The scattering length of the potential e^(−r) − r e^(−3r) in the s wave, bounded by its Born series

In the continuum in three dimensions, H = −∇² + g v(r) (ħ = 1, mass ½), with v(r) = e^(−r) − r e^(−3r). At zero energy and ℓ = 0 the radial function R approaches 1 − a/r. How tightly do N Born terms confine a at g = 20 and g = −0.93, and what changes with v multiplied by e^(−r)?

Bounds are rounded outwards (lower ones down, upper ones up), as is the limit on the eigenvalues x, but coefficients in formulas go to the nearest. Percentages, except shares of μ, come from the printed numbers.

Expand r R = Σ(−g)ⁿfₙ from the free solution f₀ = r. Later orders are bounded and solve −fₙ₊₁″ = v fₙ with fₙ₊₁(0) = 0. Then a = m₀g − m₁g² + m₂g³ − …, with mₙ = fₙ₊₁(∞).

v f₀ = r e^(−r) − r²e^(−3r)
f₁ = 52/27 − (2 + r)e^(−r) + (2/27 + 4r/27 + r²/9)e^(−3r)
m₀ = 52/27 ≈ 1.925926
v f₁ = 52e^(−r)/27 − (2 + r)e^(−2r) − 52r e^(−3r)/27 + (2/27 + 58r/27 + 10r²/9)e^(−4r) − (2r/27 + 4r²/27 + r³/9)e^(−6r)
f₂ = 52691/46656 − 52e^(−r)/27 + (3/4 + r/4)e^(−2r) + (104/729 + 52r/243)e^(−3r) − (169/1728 + 11r/54 + 5r²/72)e^(−4r) + (5/2916 + 37r/5832 + 7r²/972 + r³/324)e^(−6r)
m₁ = 52691/46656 ≈ 1.129351
m₂ ≈ 0.7185636, m₃ ≈ 0.4623305, m₄ ≈ 0.2980225, m₅ ≈ 0.1921716, m₆ ≈ 0.1239240

These are moments of a positive measure μ on the eigenvalues x of the Birman–Schwinger kernel K = √v (−∇²)⁻¹ √v, and a = ∫ g dμ/(1 + gx). Here Tr K = 25/27 ≈ 0.92593 and Tr K² = 281/648 ≈ 0.43364, which exceeds each x², so 0 < x < 1/1.51. For g > −1.51, Jensen's inequality for dμ shows that (52g/27)/(1 + 52691g/89856) is below a for repulsion and above it for attraction. For x dμ it gives a ≤ 52g/27 − (52691g²/46656)/(1 + 0.636262g). For (1 − 1.51x)dμ, whose mean is (m₁ − 1.51m₂)/(m₀ − 1.51m₁) ≈ 0.200901, it gives a ≥ 0.316671g/(1 + 0.200901g) + 1.60925g/(1 + 100g/151). With m₀m₂ − m₁² ≈ 0.10847, m₀m₃ − m₁m₂ ≈ 0.078904 and m₁m₃ − m₂² ≈ 0.0057997, the two-point Gauss rule sharpens the first formula to (52g/27 + 0.271658g²)/(1 + 0.727447g + 0.0534701g²). Decimals are shown rounded, while these formulas, the Born sums and the bounds use unrounded ones. The tables use such rules for N moments, fixing nodes at the ends of the range as needed (Radau, Lobatto), and gaps are relative to a as found by direct integration.

At g = 20 the series diverges, its radius being below m₀/m₁ ≈ 1.705:
N | Born sum | lower | upper | gap
1 | 38.52 | 2.70 | 38.6 | 865%
2 | −413.2 | 3.02 | 6.81 | 91%
3 | 5335 | 3.52 | 5.61 | 50%
4 | −68640 | 3.98 | 5.20 | 29%
5 | 885000 | 4.00 | 4.230 | 5.5%
6 | −1.141×10⁷ | 4.138 | 4.220 | 2.0%
7 | 1.472×10⁸ | 4.1396 | 4.1522 | 0.30%
Direct integration (uncertified) gives 4.1492, so the upper bound has 86% of the slack at N = 4.

At g = −0.93 the sector has no bound state, since 0.93 < 1.51:
N | Born sum | lower | upper | gap
1 | −1.791 | −4.67 | −1.79 | 68%
2 | −2.768 | −4.34 | −3.93 | 9.7%
3 | −3.346 | −4.259 | −4.183 | 1.8%
4 | −3.692 | −4.227 | −4.20900 | 0.43%
5 | −3.899 | −4.21059 | −4.209643 | 0.022%
6 | −4.023 | −4.209700 | −4.20966582 | 0.00081%
Direct integration (uncertified) gives −4.20966613, so the four-term sum misses by 12% and the Gauss rule by 0.016%.

With v multiplied by e^(−r):
v f₀ = r e^(−2r) − r²e^(−4r)
f₁ = 29/128 − (1/4 + r/4)e^(−2r) + (3/128 + r/16 + r²/16)e^(−4r)
m₀ = 29/128 = 0.2265625
v f₁ = 29e^(−2r)/128 − (1/4 + 61r/128)e^(−4r) + (3/128 + 5r/16 + 5r²/16)e^(−6r) − (3r/128 + r²/16 + r³/16)e^(−8r)
f₂ = 18217/589824 − 29e^(−2r)/512 + (125/4096 + 61r/2048)e^(−4r) − (23/4608 + 25r/1728 + 5r²/576)e^(−6r) + (15/65536 + 37r/32768 + 7r²/4096 + r³/1024)e^(−8r)
m₁ = 18217/589824 ≈ 0.03088548
m₂ ≈ 0.004579809, m₃ ≈ 0.0006873442
Now Tr K = 7/32 = 0.21875 and Tr K² = 10483/442368 ≈ 0.023697, so 0 < x < 1/6.4. For g > −6.4, 0.0443712g/(1 + 0.0544969g) + 0.182191g/(1 + 5g/32) ≤ a ≤ 29g/128 − (18217g²/589824)/(1 + 0.148284g). At g = 20 that is 1.307 ≤ a ≤ 1.416, around the integrated 1.3609, a gap of 8.0% instead of 50%. The Gauss rule (29g/128 + 0.00775967g²)/(1 + 0.170572g + 0.00303837g²) gives a ≥ 1.3569. Numerically, the largest x is 1/6.646 instead of 1/1.551, and its share of μ 89% again.